A one-dimensional cluster ABC with contact forces

The real line holds one particle A of mass 1, one particle B of mass 2 and one particle C of mass 2. H = Σpᵢ²/2mᵢ + Σgᵢⱼδ(xᵢ − xⱼ) over three pairs (ħ = 1), where g(AB) = −2, g(AC) = −4 and g(BC) = −1. Is ABC stable, and where is the bottom E of its spectrum?

Decimal bounds, including those on the margin of stability, are rounded outwards (lower ones down, upper ones up). Percentages come from the printed bounds.

A pair of reduced mass μ has the cusp exp(−κ|x|), with κ = −μg: κ(AB) = 2 × 2/3 = 4/3, κ(AC) = 4 × 2/3 = 8/3 and κ(BC) = 1 × 1 = 1. So AB is bound at −½ × 4/3 × 2 = −4/3, AC is bound at −½ × 8/3 × 4 = −16/3 and BC is bound at −½ × 1 × 1 = −1/2.

Hall–Post: the internal kinetic energy is the sum of the pairs' relative ones with weights (mᵢ + mⱼ)/5, and each weight divides that pair's energy. That gives E ≥ −(4/3)/(3/5) − (16/3)/(3/5) − (1/2)/(4/5) = −845/72 ≥ −11.7362.

Barta: E is at least the least Hψ/ψ of any positive ψ. The product ψ of the three cusps cancels every δ, and decays in each gap at the rate a = Σκ of the pairs spanning it. With vᵢ = −∂ᵢ ln ψ/mᵢ, the three orderings up to reflection have
ordering | a | v | Hψ/ψ = −Σ½mv² | probability
ABC | 4, 11/3 | −4, 1/6, 11/6 | −8 − 1/36 − 121/36 = −205/18 | 7/30
ACB | 4, 7/3 | −4, 5/6, 7/6 | −8 − 25/36 − 49/36 = −181/18 | 11/30
BAC | 7/3, 11/3 | −7/6, −4/3, 11/6 | −49/36 − 8/9 − 121/36 = −101/18 | 2/5
The least value, in ABC, proves E ≥ −205/18 ≥ −11.3889. The probabilities go as 1/Πa, and averaging gives E ≤ −773/90 ≤ −8.5888.

The v need not be a gradient. Squaring ∂ᵢ + mᵢvᵢ proves E ≥ −max Σ½mv² whenever the separation speeds of two neighbours, before and after their exchange, add up to at least −2g: 4 for AB, 8 for AC and 2 for BC. The optimum rounds to this, with v reversed and negated in mirror images.
ordering | v | Σ½mv²
ABC | −3.53, 0.16, 1.61 | 8.84815
ACB | −3.72, 0.66, 1.21 | 8.8189
BAC | −1.63, −1.32, 2.3 | 8.8181
In ACB, for instance, AC has 4.38 + 3.62 = 8 with CAB and CB has 0.55 + 1.45 = 2 with ABC. Hence E ≥ −8.84815.

For an upper bound, let the rate in a gap depend freely on the two groups that it separates: a = 3.8 for A–BC, 2.7 for B–AC and 3.9 for C–AB.
ordering | probability | v | Σ½mv² | contacts Σga
ABC | 0.2596 | −3.8, −0.05, 1.95 | 11.03 | −7.6 − 3.9 = −11.5
ACB | 0.3750 | −3.8, 0.55, 1.35 | 9.345 | −15.2 − 2.7 = −17.9
BAC | 0.3654 | −1.35, −1.2, 1.95 | 6.345 | −5.4 − 15.6 = −21
The unrounded entries give E ≤ −8.6861, and sums of 3, 8 and 24 such functions give −8.7094, −8.7289 and −8.7329 (0.44 s).

Against E ≤ −8.7329, relative gaps are 34% for Hall–Post, 30% for Barta and 1.1% for the unrounded v, whose bound is −8.8272 (50 ms). Uncertified, the optimum's multipliers (and the trial state) give probability 0.390 (0.381) to ACB, 0.316 (0.349) to BAC and 0.294 (0.270) to ABC, while ⟨δ⟩ is 2.07 (1.98) for AB, 2.91 (2.88) for AC and 1.88 (1.98) for BC.

Thresholds are −16/3 for B + AC, −4/3 for C + AB and −1/2 for A + BC. So ABC is stable, by at least 3.3995 and at most 3.4939, against B + AC.